Which excitation classes a density-matrix bound needs: HSiN, (8e, 8o)

The model geometry is linear, with these bond lengths in Å: Si–N 1.56; Si–H 1.49. H is the Coulomb Hamiltonian of 8 electrons in the 8 natural orbitals of a ¹A₁ CASSCF/cc-pVTZ solution, with 7 inner orbitals (5 a₁, 1 b₁, 1 b₂) kept full. This finite model is defined by its integrals in double precision, and its lower bounds say nothing about the continuum.

Orbitals (C2v labels; main atomic weights):
1 (a₁): σ(Si–H); H 1s 43%, Si 3s 36%
2 (a₁): σ(Si–N); N 2p 65%, Si 3p 13%
3 (b₁), 4 (b₂): π(Si–N); N 2p 60%, Si 3p 39%
5 (b₁), 6 (b₂): π*(Si–N); Si 3p 58%, N 2p 40%
7 (a₁): σ*(Si–N, Si–H); Si 3s 45%, N 2p 26%
8 (a₁): σ*(Si–N, Si–H); Si 3p 42%, H 1s 26%, non-valence 22%

The determinant Φ with occupations |22220000⟩ lies at −343.8228 hartree. E is H's lowest singlet eigenvalue, in millihartree (mEh) from there, and −E will be called the correlation energy. If operators are sorted by whether each index is filled or empty in Φ, which classes tighten the lower bound?

Energy bounds are rounded outwards (lower ones down, upper ones up). The gaps and percentages that follow come from the printed numbers.

⟨H⟩ is linear in the one- and two-electron density matrices (the moments), so its minimum under conditions that every state obeys is a lower bound, here certified in interval arithmetic. The minimizing moments are called the optimum. With annihilators a, occupations n = a†a and their total N, ⟨B†B⟩ ≥ 0 for any linear combination B of monomials aa (D), a†a† (Q) or a†a (G). For aaa (T1) or a†aa (T2), the three-electron terms cancel in ⟨B†B + BB†⟩ ≥ 0. The moments are spin-invariant, and obey the sum rules ⟨X(N − 8)⟩ = ⟨XS_z⟩ = 0 for X = 1 or a†a.

Full CI (492 ¹A₁ functions) gives a state Ψ with the leading weights |22220000⟩ 0.868, |22111100⟩ 0.021, |22022000⟩ 0.020, |22200200⟩ 0.020, |21121010⟩ 0.016, |21210110⟩ 0.016 and occupations 1.974, 1.932, 1.904, 1.904, 0.096, 0.096, 0.080, 0.014. Ψ proves E ≤ −163.454 and is numerically exact, so a lower bound's gap to that is its own slack. DQG gives E ≥ −178.46 in 0.3 s, a gap of 15.006 mEh, or 9.2% of the correlation energy.

Write o for an annihilator on the filled orbitals 1, 2, 3 and 4, and v for one on the empty 5, 6, 7 and 8. The column Φ has ⟨B†B⟩, or ⟨B†B + BB†⟩, in Φ for a monomial B on distinct spin orbitals. Moments are uncertified. Barring one class of monomials from the B of DQG gives:
class | monomials | Φ | E ≥ without it | factor on the gap
oo (D) | C(8,2) = 28 | 1 | −182.85 | ×1.29
ov (D) | 8×8 = 64 | 0 | −180.89 | ×1.16
vv (D) | C(8,2) = 28 | 0 | −183.22 | ×1.32
o†o† (Q) | C(8,2) = 28 | 0 | −184.2 | ×1.38
o†v† (Q) | 8×8 = 64 | 0 | −181.03 | ×1.17
v†v† (Q) | C(8,2) = 28 | 1 | −183.8 | ×1.36
o†o (G) | 8×8 = 64 | 0 | −568 | ×27.0
o†v (G) | 8×8 = 64 | 0 | −1024 | ×57.3
v†o (G) | 8×8 = 64 | 1 | −967 | ×53.5
v†v (G) | 8×8 = 64 | 0 | −473 | ×20.6

Without vv, the optimum violates D, for example on orbitals 2 [σ(Si–N)] and 7, 8 [σ*(Si–N, Si–H)]. Take B₁ = a₂↓a₂↑, B₂ = a₇↓a₇↑ and B₃ = a₈↓a₈↑.
rounded mean of | Ψ | optimum
B₁†B₁ = n₂↑n₂↓ | 0.945 | 0.945
B₂†B₂ = n₇↑n₇↓ | 0.018 | 0.013
B₃†B₃ = n₈↑n₈↓ | 0.003 | 0.002
B₁†B₂ = a†₂↑a†₂↓a₇↓a₇↑ | −0.103 | −0.120
B₁†B₃ = a†₂↑a†₂↓a₈↓a₈↑ | −0.017 | −0.049
B₂†B₃ = a†₇↑a†₇↓a₈↓a₈↑ | 0.005 | −0.002
For B = B₁ + 4B₂ + 4B₃, the last column gives ⟨B†B⟩ = 0.945 + 16×0.013 + 16×0.002 − 8×0.120 − 8×0.049 − 32×0.002 = −0.231, against 0.481 in Ψ.

Without o†o†, the optimum violates Q, for example on orbitals 3 [π(Si–N)] and 5 [π*(Si–N)]. Take B₁ = a†₅↑a†₅↓ and B₂ = a†₃↑a†₃↓.
rounded mean of | Ψ | optimum
B₁†B₁ = (1−n₅↑)(1−n₅↓) = 1 − n₅↑ − n₅↓ + n₅↑n₅↓ | 0.931 | 0.929
B₂†B₂ = (1−n₃↑)(1−n₃↓) = 1 − n₃↑ − n₃↓ + n₃↑n₃↓ | 0.026 | 0.017
B₁†B₂ = a₅↓a₅↑a†₃↑a†₃↓ = a†₃↑a†₃↓a₅↓a₅↑ | −0.149 | −0.170
In the last column the cross term's size exceeds the Cauchy–Schwarz limit √(0.929×0.017) = 0.126. For B = B₁ + 4B₂, ⟨B†B⟩ = 0.929 + 16×0.017 − 8×0.170 = −0.159, against 0.155 in Ψ.

Without o†v, the optimum violates G, for example on orbitals 3, 4 [π(Si–N)] and 5, 6 [π*(Si–N)]. Take B₁ = a†₆↑a₄↑, B₂ = a†₆↓a₄↓ and B₃ = a†₃↑a₅↑.
rounded mean of | Ψ | optimum
B₁†B₁ = n₄↑(1−n₆↑) = n₄↑ − n₄↑n₆↑ | 0.947 | 0.736
B₂†B₂ = n₄↓(1−n₆↓) = n₄↓ − n₄↓n₆↓ | 0.947 | 0.736
B₃†B₃ = (1−n₃↑)n₅↑ = n₅↑ − n₃↑n₅↑ | 0.043 | 0.253
B₁†B₂ = a†₄↑a₆↑a†₆↓a₄↓ = −a†₄↑a†₆↓a₆↑a₄↓ | 0.014 | 0.001
B₁†B₃ = a†₄↑a₆↑a†₃↑a₅↑ = a†₃↑a†₄↑a₆↑a₅↑ | −0.047 | −0.433
B₂†B₃ = a†₄↓a₆↓a†₃↑a₅↑ = a†₃↑a†₄↓a₆↓a₅↑ | −0.090 | −0.431
For B = B₁ + B₂ + 2B₃, the last column gives ⟨B†B⟩ = 0.736 + 0.736 + 4×0.253 + 2×0.001 − 4×0.433 − 4×0.431 = −0.970, against 1.546 in Ψ.

Now add one three-index class to DQG. An eigenvalue is the least value of a condition's mean square over B with coefficients of norm 1, here at the DQG optimum (– if above −10⁻⁵).
class | monomials | Φ | eigenvalue | E ≥ | gap closed
ooo (T1) | C(8,3) = 56 | 1 | – | −178.46 | 0%
oov (T1) | C(8,2)×8 = 224 | 0 | −0.0090 | −176.74 | 11%
ovv (T1) | 8×C(8,2) = 224 | 0 | −0.0083 | −175.63 | 19%
vvv (T1) | C(8,3) = 56 | 1 | – | −178.46 | 0%
o†oo (T2) | 8×C(8,2) = 224 | 0 | −0.0085 | −178.10 | 2.4%
o†ov (T2) | 8×8×8 = 512 | 0 | −0.012 | −175.15 | 22%
o†vv (T2) | 8×C(8,2) = 224 | 1 | – | −178.46 | 0%
v†oo (T2) | 8×C(8,2) = 224 | 1 | – | −178.46 | 0%
v†ov (T2) | 8×8×8 = 512 | 0 | −0.0058 | −176.42 | 14%
v†vv (T2) | 8×C(8,2) = 224 | 0 | −0.00098 | −178.41 | 0.3%

Within o†ov, the DQG optimum violates T2, for example on orbitals 1 [σ(Si–H)], 3 [π(Si–N)] and 6 [π*(Si–N)]. Take B₁ = a†₃↑a₆↑a₁↑ and B₂ = a†₃↓a₆↓a₁↑ (braces are anticommutators).
rounded mean of | Ψ | DQG
{B₁†, B₁} = n₁↑(1−n₃↑)n₆↑ + (1−n₁↑)n₃↑(1−n₆↑) = n₃↑ − n₁↑n₃↑ + n₁↑n₆↑ − n₃↑n₆↑ | 0.0186 | 0.0051
{B₂†, B₂} = n₁↑(1−n₃↓)n₆↓ + (1−n₁↑)n₃↓(1−n₆↓) | 0.0180 | 0.0027
{B₁†, B₂} = −[n₁↑ + (1−n₁↑)]a†₃↓a†₆↑a₆↓a₃↑ = −a†₃↓a†₆↑a₆↓a₃↑ | −0.0037 | −0.0065
In the last column the cross term's size exceeds the Cauchy–Schwarz limit √(0.0051×0.0027) = 0.0037. For B = B₁ + B₂, ⟨B†B + BB†⟩ = 0.0051 + 0.0027 − 2×0.0065 = −0.0052, against 0.0292 in Ψ. Alone, this 2×2 block gives E ≥ −178.42, closing 0.3% of the gap.

Two classes in the same B also bring their cross terms. The best six of the 21 pairs within T1 or T2:
pair | their separate shares | E ≥ | gap closed
o†ov with v†vv | 22% and 0.3% | −173.15 | 35%
o†ov with v†ov | 22% and 14% | −173.42 | 34%
oov with ovv | 11% and 19% | −173.57 | 33%
o†oo with v†ov | 2.4% and 14% | −173.90 | 30%
o†ov with v†oo | 22% and 0% | −174.04 | 29%
ovv with ooo | 19% and 0% | −174.28 | 28%

Across o†ov and v†vv, the DQG optimum violates T2, for example on orbitals 2 [σ(Si–N)], 3 [π(Si–N)], 5, 6 [π*(Si–N)] and 7 [σ*(Si–N, Si–H)]. Take B₁ = a†₃↓a₅↑a₂↑, B₂ = a†₅↓a₇↑a₅↑ and B₃ = a†₆↓a₇↑a₆↑, with {B₁†, B₃} = 0.
rounded mean of | Ψ | DQG
{B₁†, B₁} = n₂↑(1−n₃↓)n₅↑ + (1−n₂↑)n₃↓(1−n₅↑) = n₃↓ − n₂↑n₃↓ + n₂↑n₅↑ − n₃↓n₅↑ | 0.0467 | 0.0534
{B₂†, B₂} = n₅↑(1−n₅↓)n₇↑ + (1−n₅↑)n₅↓(1−n₇↑) | 0.0151 | 0.0136
{B₃†, B₃} = n₆↑(1−n₆↓)n₇↑ + (1−n₆↑)n₆↓(1−n₇↑) | 0.0151 | 0.0136
{B₁†, B₂} = −[n₅↑ + (1−n₅↑)]a†₂↑a†₅↓a₇↑a₃↓ = −a†₂↑a†₅↓a₇↑a₃↓ | 0.0167 | 0.0203
{B₂†, B₃} = [n₇↑ + (1−n₇↑)]a†₅↑a†₆↓a₆↑a₅↓ = a†₅↑a†₆↓a₆↑a₅↓ | −0.0073 | −0.0099
For B = B₁ − 3B₂ − 2B₃, the last column gives ⟨B†B + BB†⟩ = 0.0534 + 9×0.0136 + 4×0.0136 − 6×0.0203 − 12×0.0099 = −0.0104, against 0.0552 in Ψ. Alone, this 3×3 block gains next to nothing.

Across o†ov and v†ov, the DQG optimum violates T2, for example on orbitals 1 [σ(Si–H)], 2 [σ(Si–N)], 5 [π*(Si–N)] and 7, 8 [σ*(Si–N, Si–H)]. Take B₁ = a†₅↓a₅↑a₁↑, B₂ = a†₂↓a₇↑a₁↑ and B₃ = a†₁↓a₈↑a₁↑.
rounded mean of | Ψ | DQG
{B₁†, B₁} = n₁↑n₅↑(1−n₅↓) + (1−n₁↑)(1−n₅↑)n₅↓ = n₅↓ + n₁↑n₅↑ − n₁↑n₅↓ − n₅↑n₅↓ | 0.02121 | 0.02253
{B₂†, B₂} = n₁↑(1−n₂↓)n₇↑ + (1−n₁↑)n₂↓(1−n₇↑) | 0.01978 | 0.02011
{B₃†, B₃} = n₁↑(1−n₁↓)n₈↑ + (1−n₁↑)n₁↓(1−n₈↑) | 0.00452 | 0.00172
{B₁†, B₂} = −[n₁↑ + (1−n₁↑)]a†₂↓a†₅↑a₇↑a₅↓ = −a†₂↓a†₅↑a₇↑a₅↓ | 0.00008 | 0.00204
{B₁†, B₃} = −[n₁↑ + (1−n₁↑)]a†₁↓a†₅↑a₈↑a₅↓ = −a†₁↓a†₅↑a₈↑a₅↓ | 0.00033 | 0.00083
{B₂†, B₃} = −[n₁↑ + (1−n₁↑)]a†₁↓a†₇↑a₈↑a₂↓ = −a†₁↓a†₇↑a₈↑a₂↓ | −0.00467 | −0.00594
For B = B₁ − 3B₂ − 10B₃, the last column gives ⟨B†B + BB†⟩ = 0.02253 + 9×0.02011 + 100×0.00172 − 6×0.00204 − 20×0.00083 − 60×0.00594 = −0.00972, against 0.36395 in Ψ. Alone, this 3×3 block gains next to nothing.

From the best pair, classes are added according to the eigenvalue that they expose at the last optimum.
added | eigenvalue | spin-adapted operators | E ≥ | gap over −E | DQG gap closed | seconds
o†ov, v†vv | −0.012 | 280 | −173.15 | 5.9% | 35% | 0.7
v†oo | −0.0078 | 368 | −169.99 | 4.0% | 56% | 0.9
v†ov | −0.0038 | 560 | −167.30 | 2.4% | 74% | 1.8
o†oo | −0.0014 | 648 | −165.99 | 1.6% | 83% | 2.3
o†vv | −0.00044 | 736 | −165.265 | 1.1% | 88% | 2.8
ooo, oov, ovv, vvv | not calculated | 960 | −165.265 | 1.1% | 88% | 3.2

With 29% of the operators, o†ov and v†vv bring 40% of what all of T1 and T2 bring.